How much do the electrons of U³³⁺ repel?

The uranium ion U³³⁺ has 59 electrons and a fixed nucleus, with H = Σᵢ(−½∇ᵢ² − 92/rᵢ) + W (continuum, nonrelativistic, atomic units), where W sums 1/rᵢⱼ over 1711 pairs. Bound ⟨W⟩ and ⟨Σ1/rᵢ⟩ in an exact ground state, of energy E.

Bounds are rounded outwards (lower ones down, upper ones up). The gap and percentages come from the printed numbers.

The Hartree–Fock determinant [Kr] 4d¹⁰ 4f¹³ ²F° gives E ≤ −25155. So for any number t, a lower bound L on H + tW gives, in the ground state, t⟨W⟩ ≥ L − E ≥ L + 25155. Smearing the 59 electrons to Gaussians of width s lowers their repulsion, and their difference from a screening charge (charges q shaped like exp(−r²/a²)) has a positive Coulomb energy. Dropping that square gives Onsager's inequality W ≥ Σᵢu(rᵢ) − D, with u(r) = maxₛ[Σq erf(r/√(a² + s²))/r − 1/(√(2π)s)] and D = ΣΣqq′/√(π(a² + a′²)). That leaves independent electrons, whose lowest levels we add up. At t = 0, (q, a) = (1.7, 0.016), (5.5, 0.044), (15.5, 0.11), (36.1, 0.29) gives D ≤ 7353.12 (the unrounded sum of self-energies near 72.1, 274, 871, 1793 and cross terms near 225, 267, 238, 812, 764, 2036). At a few radii, with one term for each Gaussian and the smeared electron's self-energy last, adding the terms as rounded:

r | best s | u(r) | screened charge 92 − ru
0.01 | 0.011 | 91 + 135 + 158 + 140 − 36 = 488 | 87.1
0.02 | 0.014 | 69 + 126 + 156 + 140 − 28 = 463 | 82.7
0.05 | 0.023 | 33.6 + 93.0 + 145.9 + 138.7 − 17.3 = 393.9 | 72.3
0.1 | 0.036 | 17.0 + 54.3 + 120.6 + 134.1 − 11.1 = 314.9 | 60.5
0.2 | 0.062 | 8.5 + 27.5 + 75.6 + 119.1 − 6.4 = 224.3 | 47.1
0.5 | 0.15 | 3.40 + 11.00 + 31.00 + 70.01 − 2.66 = 112.75 | 35.6
1 | 0.40 | 1.70 + 5.50 + 15.49 + 35.95 − 1.00 = 57.64 | 34.4

Lower bounds on the filled levels of −½∇² − 92/r + u are 1s² −3760.60, 2s² −689.23, 2p⁶ −670.04, 3s² −203.41, 3p⁶ −193.67, 3d¹⁰ −175.06, 4s² −78.36, 4p⁶ −73.75, 4d¹⁰ −65.05, 4f¹³ −53.03, so E ≥ −18178.45 − 7353.12 ≥ −25532. That gap, 377 or 1.5% of the upper bound's size, gets divided by t, so t can't be small, while a large t distorts the atom.

The ground state's kinetic energy is |E| (virial theorem), so rescaling it gives the sharper 2|E| − t⟨W⟩ ≤ 2√(|E||L|). As |E| − √(|E||L|) grows with |E| here, 25155 may stand for |E|. The table shows both versions.

t | L | ⟨W⟩, plain | ⟨W⟩, rescaled
−1 | −33592 | ≤ 8437 | ≤ 7828
−0.95 | −33134 | ≤ 8399 | ≤ 7822
−0.7 | −30928 | ≤ 8248 | ≤ 7822
−0.5 | −29266 | ≤ 8222 | ≤ 7912
−0.3 | −27699 | ≤ 8480 | ≤ 8276
−0.2 | −26952 | ≤ 8985 | ≤ 8831
−0.1 | −26229 | ≤ 10740 | ≤ 10628
0.1 | −24861 | ≥ 2940 | ≥ 2948
0.2 | −24217 | ≥ 4690 | ≥ 4734
0.3 | −23601 | ≥ 5180 | ≥ 5262
0.5 | −22479 | ≥ 5352 | ≥ 5502
0.7 | −21507 | ≥ 5211 | ≥ 5415
1 | −20342 | ≥ 4813 | ≥ 5068

At t = −0.95, with u and D multiplied by 0.05, (q, a) = (1.8, 0.016), (6, 0.044), (14.5, 0.097), (36.9, 0.2) gives 0.05D ≤ 488.96 (the unrounded sum of self-energies near 4.04, 16.3, 43.2, 136 and cross terms near 13.0, 15.0, 18.7, 46.1, 61.0, 136) and, per electron, the lower bounds 1s² −4203.83, 2s² −1035.75, 2p⁶ −1034.57, 3s² −454.12, 3p⁶ −453.42, 3d¹⁰ −452.12, 4s² −253.22, 4p⁶ −252.82, 4d¹⁰ −252.07, 4f¹³ −251.08, so H + tW ≥ −32644.64 − 488.96 ≥ −33134. Hence ⟨W⟩ ≤ 2(25155 − √(25155 × 33134))/(−0.95) ≤ 7822.

At t = 0.5, with u and D multiplied by 1.5, (q, a) = (3.9, 0.024), (14.4, 0.088), (22, 0.26), (18.3, 0.67) gives 1.5D ≤ 8542.56 (the unrounded sum of self-energies near 379, 1410, 1114, 299 and cross terms near 1042, 556, 180, 1953, 660, 948) and, per electron, the lower bounds 1s² −3605.47, 2s² −576.10, 2p⁶ −549.42, 3s² −128.97, 3p⁶ −116.75, 3d¹⁰ −93.38, 4s² −27.50, 4p⁶ −22.70, 4d¹⁰ −14.01, 5s² −5.50, 5p⁶ −4.15, 4f⁵ −3.44, so H + tW ≥ −13936.30 − 8542.56 ≥ −22479. Hence ⟨W⟩ ≥ 2(25155 − √(25155 × 22479))/0.5 ≥ 5502.

So 5502 ≤ ⟨W⟩ ≤ 7822, around the determinant's 7108. The width is 33% of that value and 6.2 times the energy gap, and rescaling removed 19% of the plain interval. The virial theorem also gives 92⟨Σ1/rᵢ⟩ = ⟨W⟩ + 2|E|, so ⟨Σ1/rᵢ⟩ is between (5502 + 50310)/92 ≥ 606 and (7822 + 51064)/92 ≤ 641. The determinant has 2 × 91.4 + 2 × 21.7 + 6 × 21.7 + 2 × 8.6 + 6 × 8.5 + 10 × 8.5 + 2 × 3.9 + 6 × 3.9 + 10 × 3.7 + 13 × 3.5 ≈ 623, subshell by subshell. The ratio of repulsion to nuclear attraction, ⟨W⟩/(⟨W⟩ + 2|E|), lies between 0.097 and 0.135.